A two-dimensional donor in a disc with a magnetic field and a Robin wall: Temple and Lehmann bounds

In effective atomic units, H = ½(−i∇ + A)² − 1/r acts in the 2D continuum region r < 5, with ∂ψ/∂r = −0.25ψ at r = 5. The vector potential A_φ = 0.125r describes a uniform field B = 0.25. States go as e^(imφ). Enclose E, the lowest level with m = −2. Levels are counted within that sector.

Bounds, including intermediate ones, are rounded outwards (lower ones down, upper ones up). Gaps and percentages come from the printed numbers.

If E < ρ ≤ E₂, the second level, then (H − E)(H − ρ) ≥ 0. That gives Temple's E ≥ ⟨H⟩ − variance/(ρ − ⟨H⟩) whenever ⟨H⟩ < ρ. Here ½(m/r + A_φ)² = 2/r² − 0.25 + 0.0078125r². A polynomial with one node whose local energy Hψ/ψ is proved to exceed 0.383 shows that E₂ does too. Rounding down, take ρ = 0.38.

Put r = 5x and write the radial function as r² f(x). On 0 < x < 1,
  Hf = [−64x f″ − 320f′ − (640 + 800x − 625x³)f]/(3200x).
The measure is x⁵ dx, and f needs f′(1) = −(13/4)f(1). The first three basis functions are
  f₁ = 17 − 13x,  Hf₁ = −(21/10)/x − 33/20 + (13/4)x + (425/128)x² − (325/128)x³
  f₂ = 21x − 17x²,  Hf₂ = −(21/10)/x − 3/25 − (37/20)x + (17/4)x² + (525/128)x³ − (425/128)x⁴
  f₃ = 25x² − 21x³,  Hf₃ = −6 + (191/50)x − (41/20)x² + (21/4)x³ + (625/128)x⁴ − (525/128)x⁵
i, j | ⟨fᵢ, fⱼ⟩ | ⟨fᵢ, Hfⱼ⟩ | ⟨Hfᵢ, Hfⱼ⟩
1, 1 | 1033/168 | −1330037/1612800 | ≈0.212082802
1, 2 | 191/36 | −38431/63360 | ≈0.218638838
2, 2 | 563/120 | −488681/1267200 | ≈0.250910287
1, 3 | 1673/360 | −10511/23040 | ≈0.227152293
2, 3 | 691/165 | −1933693/8236800 | ≈0.285596685
3, 3 | 167/44 | −6449821/82368000 | ≈0.353668448

Alone, f₁ has ⟨H⟩ ≈ −0.13412 and variance 0.016504. Subtracting 0.016504/0.51412 ≈ 0.03210 gives E ≥ −0.1663.
The 2×2 secular equation ε² − 0.280084ε − 0.0713285 ≈ 0 has roots −0.16152 and 0.44161 (rounded up), so E ≤ −0.16152. Lehmann's vector, which maximizes the Temple bound, is near
  f = 2f₁ − f₂ = 34 − 47x + 17x²,
  Hf = −(21/10)/x − 159/50 + (167/20)x + (153/64)x² − (1175/128)x³ + (425/128)x⁴,
with ⟨H⟩ ≈ −0.15601 and variance 0.003523. Subtracting 0.003523/0.5360 ≈ 0.00657 gives E ≥ −0.16258.
The 3×3 secular equation ε³ − 1.75864ε² + 0.278215ε + 0.0959186 ≈ 0 has roots −0.16247, 0.38409 and 1.5371 (rounded up), so E ≤ −0.16247. Lehmann's vector is near
  f = 44f₁ − 45f₂ + 13f₃ = 748 − 1517x + 1090x² − 273x³,
  Hf = (21/10)/x − 726/5 + (27591/100)x − (11489/160)x² − (29189/128)x³ + (13625/64)x⁴ − (6825/128)x⁵,
with ⟨H⟩ ≈ −0.16245952 and variance 1.182e-5. Subtracting 1.182e-5/0.5425 ≈ 0.00002179 gives E ≥ −0.1624814.

More polynomials close the gap, which is given relative to Δ = E₂ − E ≈ 0.546:
functions | Ritz upper | Temple with Ritz's vector | Lehmann lower | gap/Δ | seconds
1 | −0.134 | −0.167 | −0.167 | 0.060 | 0.001
2 | −0.1615 | −0.1647 | −0.1626 | 0.0020 | 0.003
3 | −0.1624768 | −0.1624829 | −0.1624810 | 7.7e-6 | 0.004
4 | −0.1624769 | −0.1624818 | −0.1624789 | 3.7e-6 | 0.004
6 | −0.162477334 | −0.162477348 | −0.162477346 | 2.2e-8 | 0.007

At ρ = 0.38, raising the lower bound from −0.1624810 to −0.162477346 closes 87% of the 3-function gap.

The sector's lowest level of H + g/r is concave in g, with slope ⟨1/r⟩. Local-energy bounds put it above −0.13177 at g = 0.1, above −0.19360 at g = −0.1 and below −0.16247 at g = 0. The two chords give 0.3070 ≤ ⟨1/r⟩ ≤ 0.3113.